Hydrogen in a spherical cavity: Temple and Lehmann bounds

In atomic units, H = −½∇² − 1/r acts in the 3D continuum region r < 3, with ψ = 0 at r = 3. Enclose E, the second level with ℓ = 0. Levels are counted within that sector.

Bounds, including intermediate ones, are rounded outwards (lower ones down, upper ones up). Gaps and percentages come from the printed numbers.

If E < ρ ≤ E₃, the third level, then (H − E)(H − ρ) ≥ 0. That gives Temple's E ≥ ⟨H⟩ − variance/(ρ − ⟨H⟩) whenever ⟨H⟩ < ρ. Removing the wall at r = 3 lowers every level, to the Coulomb level n = 3, so E₃ ≥ −1²/(2·3²) ≥ −0.05556. A share 0.32 of the kinetic energy holds −1/r above its level n = 1, −0.5/0.32. The other 0.68 sees the empty cavity, whose third level exceeds 4.934, so E₃ ≥ 0.68·4.934 − 0.5/0.32 ≥ 1.792. The tangent 1/r ≤ (1/8)/r² + 2 turns the empty cavity's Bessel order 1/2 into 0. That function's third positive zero exceeds 8.653, so E₃ ≥ 8.653²/18 − 2 ≥ 2.159. Rounding down, take ρ = 2.1.

Put r = 3x and write the radial function as f(x). On 0 < x < 1,
  Hf = [−x f″ − 2f′ − 6f]/(18x).
The measure is x² dx, and f needs f(1) = 0. The first four basis functions are
  f₁ = 1 − x,  Hf₁ = −(2/9)/x + 1/3
  f₂ = x − x²,  Hf₂ = −(1/9)/x + (1/3)x
  f₃ = x² − x³,  Hf₃ = −1/3 + (1/3)x + (1/3)x²
  f₄ = x³ − x⁴,  Hf₄ = −(2/3)x + (7/9)x² + (1/3)x³
i, j | ⟨fᵢ, fⱼ⟩ | ⟨fᵢ, Hfⱼ⟩ | ⟨Hfᵢ, Hfⱼ⟩
1, 1 | 1/30 | −1/108 | 1/81
1, 2 | 1/60 | −1/540 | 1/108
2, 2 | 1/105 | 1/540 | 4/405
1, 3 | 1/105 | 0 | 11/1620
2, 3 | 1/168 | 1/420 | 4/405
3, 3 | 1/252 | 1/360 | 23/1890
1, 4 | 1/168 | 1/1890 | 1/162
2, 4 | 1/252 | 17/7560 | 13/1260
3, 4 | 1/360 | 1/378 | 311/22680
4, 4 | 1/495 | 59/22680 | 61/3780

The 2×2 secular equation 27ε² − 24ε − 14 = 0 has roots −0.40175 and 1.2907 (rounded up), so E ≤ 1.2907. Lehmann's vector, which maximizes the Temple bound, is near
  f = f₁ − 4f₂ = 1 − 5x + 4x²,
  Hf = (2/9)/x + 1/3 − (4/3)x,
with ⟨H⟩ = 133/198 ≈ 0.6717 and variance 1.387. Subtracting 1.387/1.428 ≈ 0.9713 gives E ≥ −0.300.
The 3×3 secular equation 54ε³ − 273ε² + 140ε + 112 = 0 has roots −0.42261, 1.1283 and 4.3500 (rounded up), so E ≤ 1.1283. Lehmann's vector is near
  f = 7f₁ − 22f₂ + 12f₃ = 7 − 29x + 34x² − 12x³,
  Hf = (8/9)/x − 5/3 − (10/3)x + 4x²,
with ⟨H⟩ = 589/522 ≈ 1.128 and variance 0.2594. Subtracting 0.2594/0.972 ≈ 0.267 gives E ≥ 0.861.
The 4×4 secular equation 81ε⁴ − 1152ε³ + 3840ε² − 1636ε − 1474 = 0 has roots −0.42392, 1.1137, 4.0762 and 9.4563 (rounded up), so E ≤ 1.1137. Lehmann's vector is near
  f = 5f₁ − 11f₂ − 6f₃ + 9f₄ = 5 − 16x + 5x² + 15x³ − 9x⁴,
  Hf = (1/9)/x + 11/3 − (35/3)x + 5x² + 3x³,
with ⟨H⟩ = 11473/10242 ≈ 1.1202 and variance 0.03183. Subtracting 0.03183/0.9798 ≈ 0.0325 gives E ≥ 1.0877.

More polynomials close the gap, which is given relative to Δ = E₃ − E ≈ 2.62:
functions | Ritz upper | Temple with Ritz's vector | Lehmann lower | gap/Δ | seconds
2 | 1.3 | −0.6 | −0.3 | 0.61 | 0.002
3 | 1.13 | 0.86 | 0.86 | 0.10 | 0.003
4 | 1.114 | 1.052 | 1.089 | 0.0095 | 0.003
5 | 1.11171 | 1.11051 | 1.11119 | 2.0e-4 | 0.005
7 | 1.11168475 | 1.11168400 | 1.11168446 | 1.1e-7 | 0.007
9 | 1.111684737437 | 1.111684737331 | 1.111684737402 | 1.3e-11 | 0.01

The lower bound that each floor gives, with four functions (the last is min Hψ/ψ for a polynomial with two nodes):
floor | ρ | Lehmann
free atom | −0.05556 | no bound
shared kinetic energy | 1.792 | 1.0761
inverse-square tangent | 2.159 | 1.0914
local energy | 3.73 | 1.1100
At ρ = 2.1, raising the lower bound from 1.089 to 1.111684737402 closes 91% of the 4-function gap.

Local-energy bounds on the lowest level at four values of ℓ:
ℓ | lower | upper
0 | −0.4240 | −0.4239
1 | 0.4812 | 0.4813
2 | 1.2928 | 1.2929
3 | 2.2036 | 2.2037
So E lies above the lowest levels of ℓ = 0 and 1, and below every level of ℓ = 2 and 3.